Anticommuting sets for the XY model on an infinite two-leg ladder

Each site has a spin ½ with Pauli matrices X, Y, Z, and a string is a product of these. H is the sum of h over all shifts of the site numbers by multiples of 2. Enclose the ground-state energy per cell, e₀, for
  (a) h = 2X₁X₂ + X₁X₃ + X₂X₄ + 2Y₁Y₂ + 2Y₁Y₃ + 2Y₂Y₄
  (b) h = −2X₁X₂ − 3X₁X₃ − 2X₂X₄ − 4Y₁Y₂ − 4Y₁Y₃ − 4Y₂Y₄
  (c) h = 4X₁X₂ + X₁X₃ + X₂X₄ + 2Y₁Y₂ + 2Y₁Y₃ + 2Y₂Y₄

Bounds are rounded outwards (lower ones down, upper ones up). Percentages come from the rounded numbers as printed.

(a) Giving each term its own lowest eigenvalue, e₀ ≥ −10. After averaging the state over shifts, a string and its shifts have the same mean. These terms anticommute:
  X₁X₂ with Y₁Y₃, Y₂Y₄
  X₁X₃ with Y₁Y₂, Y₃Y₄, Y₃Y₅
  X₂X₄ with Y₁Y₂, Y₃Y₄, Y₄Y₆
  Y₁Y₃ with X₃X₄, X₃X₅
  Y₂Y₄ with X₃X₄, X₄X₆
A sum Σ aP of mutually anticommuting strings squares to Σ a², so it is at least −√(Σ a²). Splitting the terms into such groups,
  2X₁X₂ + 2Y₁Y₃ ≥ −√(4 + 4) = −2√2
  2Y₁Y₂ + X₁X₃ ≥ −√(4 + 1) = −√5
  2Y₂Y₄ + X₄X₆ ≥ −√(4 + 1) = −√5
and e₀ ≥ −2√2 − 2√5 ≥ −7.3006.

Putting a = ⟨P⟩ gives Σ⟨P⟩² ≤ 1 on any such set. These inequalities can be added with weights, even where the sets overlap. The weighted sets
  3 × {X₁X₃, Y₁Y₂}
  4 × {X₁X₂, Y₁Y₃}
  1 × {X₂X₄, Y₁Y₂}
  2 × {X₁X₂, Y₂Y₄}
  2 × {Y₂Y₄, X₄X₆}
add up to 6⟨X₁X₂⟩² + 3⟨X₁X₃⟩² + 3⟨X₂X₄⟩² + 4⟨Y₁Y₂⟩² + 4⟨Y₁Y₃⟩² + 4⟨Y₂Y₄⟩² ≤ 12. By Cauchy–Schwarz, with each squared coupling divided by its coefficient in that sum,
  ⟨h⟩² ≤ 12·(4/6 + 1/3 + 1/3 + 4/4 + 4/4 + 4/4) = 52,
so e₀ ≥ −2√13 ≥ −7.2112.

For an upper bound, take these blocks side by side (unnormalized, with Z = 1 on ↑), repeated every four sites:
  −3i|↑↑⟩ − 4|↑↓⟩ + 4|↓↑⟩ − 3i|↓↓⟩ on sites 1 and 2, with ⟨X₁⟩ = ⟨X₂⟩ = 0, ⟨Y₁⟩ = 24/25, ⟨Y₂⟩ = −24/25, ⟨X₁X₂⟩ = −7/25, ⟨Y₁Y₂⟩ = −1
  3i|↑↑⟩ − 4|↑↓⟩ + 4|↓↑⟩ + 3i|↓↓⟩ on sites 3 and 4, with ⟨X₃⟩ = ⟨X₄⟩ = 0, ⟨Y₃⟩ = −24/25, ⟨Y₄⟩ = 24/25, ⟨X₃X₄⟩ = −7/25, ⟨Y₃Y₄⟩ = −1
A term's mean is the product of its parts' means in the blocks. The terms of h and of its shift by 2 give e₀ ≤ [2·(−7/25) + 2·(−1) + 2·(24/25)·(−24/25) + 2·(−24/25)·(24/25) + 2·(−7/25) + 2·(−1) + 2·(−24/25)·(24/25) + 2·(24/25)·(−24/25)]/2 = −6.2464.

Hence −7.2112 ≤ e₀ ≤ −6.2464, a gap of 15% of the trial energy's depth below the spectrum's mean (at 0). A ring of 12 sites gives −6.418 (uncertified).

(b) Term by term, e₀ ≥ −19. Grouping the terms,
  −2X₁X₂ − 4Y₁Y₃ ≥ −√(4 + 16) = −2√5
  −4Y₁Y₂ − 3X₁X₃ ≥ −√(16 + 9) = −5
  −4Y₂Y₄ − 2X₄X₆ ≥ −√(16 + 4) = −2√5
and e₀ ≥ −5 − 4√5 ≥ −13.9443.

The weighted sets
  6 × {X₁X₃, Y₁Y₂}
  4 × {X₁X₂, Y₁Y₃}
  1 × {X₁X₂, Y₂Y₄}
  2 × {Y₁Y₃, X₃X₅}
  5 × {Y₂Y₄, X₄X₆}
add up to 5⟨X₁X₂⟩² + 8⟨X₁X₃⟩² + 5⟨X₂X₄⟩² + 6⟨Y₁Y₂⟩² + 6⟨Y₁Y₃⟩² + 6⟨Y₂Y₄⟩² ≤ 18. By Cauchy–Schwarz,
  ⟨h⟩² ≤ 18·(4/5 + 9/8 + 4/5 + 16/6 + 16/6 + 16/6) = 3861/20,
so e₀ ≥ −13.8943.

For an upper bound, take the state, repeated every two sites:
  −6i|↑↑⟩ + 7|↑↓⟩ + 7|↓↑⟩ + 6i|↓↓⟩ on sites 1 and 2, with ⟨X₁⟩ = ⟨X₂⟩ = 0, ⟨Y₁⟩ = ⟨Y₂⟩ = 84/85, ⟨X₁X₂⟩ = 13/85, ⟨Y₁Y₂⟩ = 1
This gives ⟨h⟩ = −2·(13/85) − 4 − 4·(84/85)·(84/85) − 4·(84/85)·(84/85) ≤ −12.1187.

Hence −13.8943 ≤ e₀ ≤ −12.1187, a gap of 15% of the trial energy's depth below the spectrum's mean (at 0). A ring of 12 sites gives −12.563.

(c) Term by term, e₀ ≥ −12. Grouping the terms,
  4X₁X₂ + 2Y₁Y₃ ≥ −√(16 + 4) = −2√5
  2Y₁Y₂ + X₁X₃ ≥ −√(4 + 1) = −√5
  2Y₂Y₄ + X₄X₆ ≥ −√(4 + 1) = −√5
and e₀ ≥ −4√5 ≥ −8.9443.

The weighted sets
  1 × {X₁X₃, Y₁Y₂}
  2 × {X₁X₂, Y₁Y₃}
  1 × {X₂X₄, Y₁Y₂}
  2 × {X₁X₂, Y₂Y₄}
add up to 4⟨X₁X₂⟩² + ⟨X₁X₃⟩² + ⟨X₂X₄⟩² + 2⟨Y₁Y₂⟩² + 2⟨Y₁Y₃⟩² + 2⟨Y₂Y₄⟩² ≤ 6. By Cauchy–Schwarz,
  ⟨h⟩² ≤ 6·(16/4 + 1 + 1 + 4/2 + 4/2 + 4/2) = 72,
so e₀ ≥ −6√2 ≥ −8.4853.

For an upper bound, take these blocks side by side, repeated every four sites:
  −3i|↑↑⟩ − 5|↑↓⟩ + 5|↓↑⟩ − 3i|↓↓⟩ on sites 1 and 2, with ⟨X₁⟩ = ⟨X₂⟩ = 0, ⟨Y₁⟩ = 15/17, ⟨Y₂⟩ = −15/17, ⟨X₁X₂⟩ = −8/17, ⟨Y₁Y₂⟩ = −1
  3i|↑↑⟩ − 5|↑↓⟩ + 5|↓↑⟩ + 3i|↓↓⟩ on sites 3 and 4, with ⟨X₃⟩ = ⟨X₄⟩ = 0, ⟨Y₃⟩ = −15/17, ⟨Y₄⟩ = 15/17, ⟨X₃X₄⟩ = −8/17, ⟨Y₃Y₄⟩ = −1
The terms of h and of its shift by 2 give e₀ ≤ [4·(−8/17) + 2·(−1) + 2·(15/17)·(−15/17) + 2·(−15/17)·(15/17) + 4·(−8/17) + 2·(−1) + 2·(−15/17)·(15/17) + 2·(15/17)·(−15/17)]/2 = −2022/289 ≤ −6.9965.

Hence −8.4853 ≤ e₀ ≤ −6.9965, a gap of 21% of the trial energy's depth below the spectrum's mean (at 0). A ring of 12 sites gives −7.462.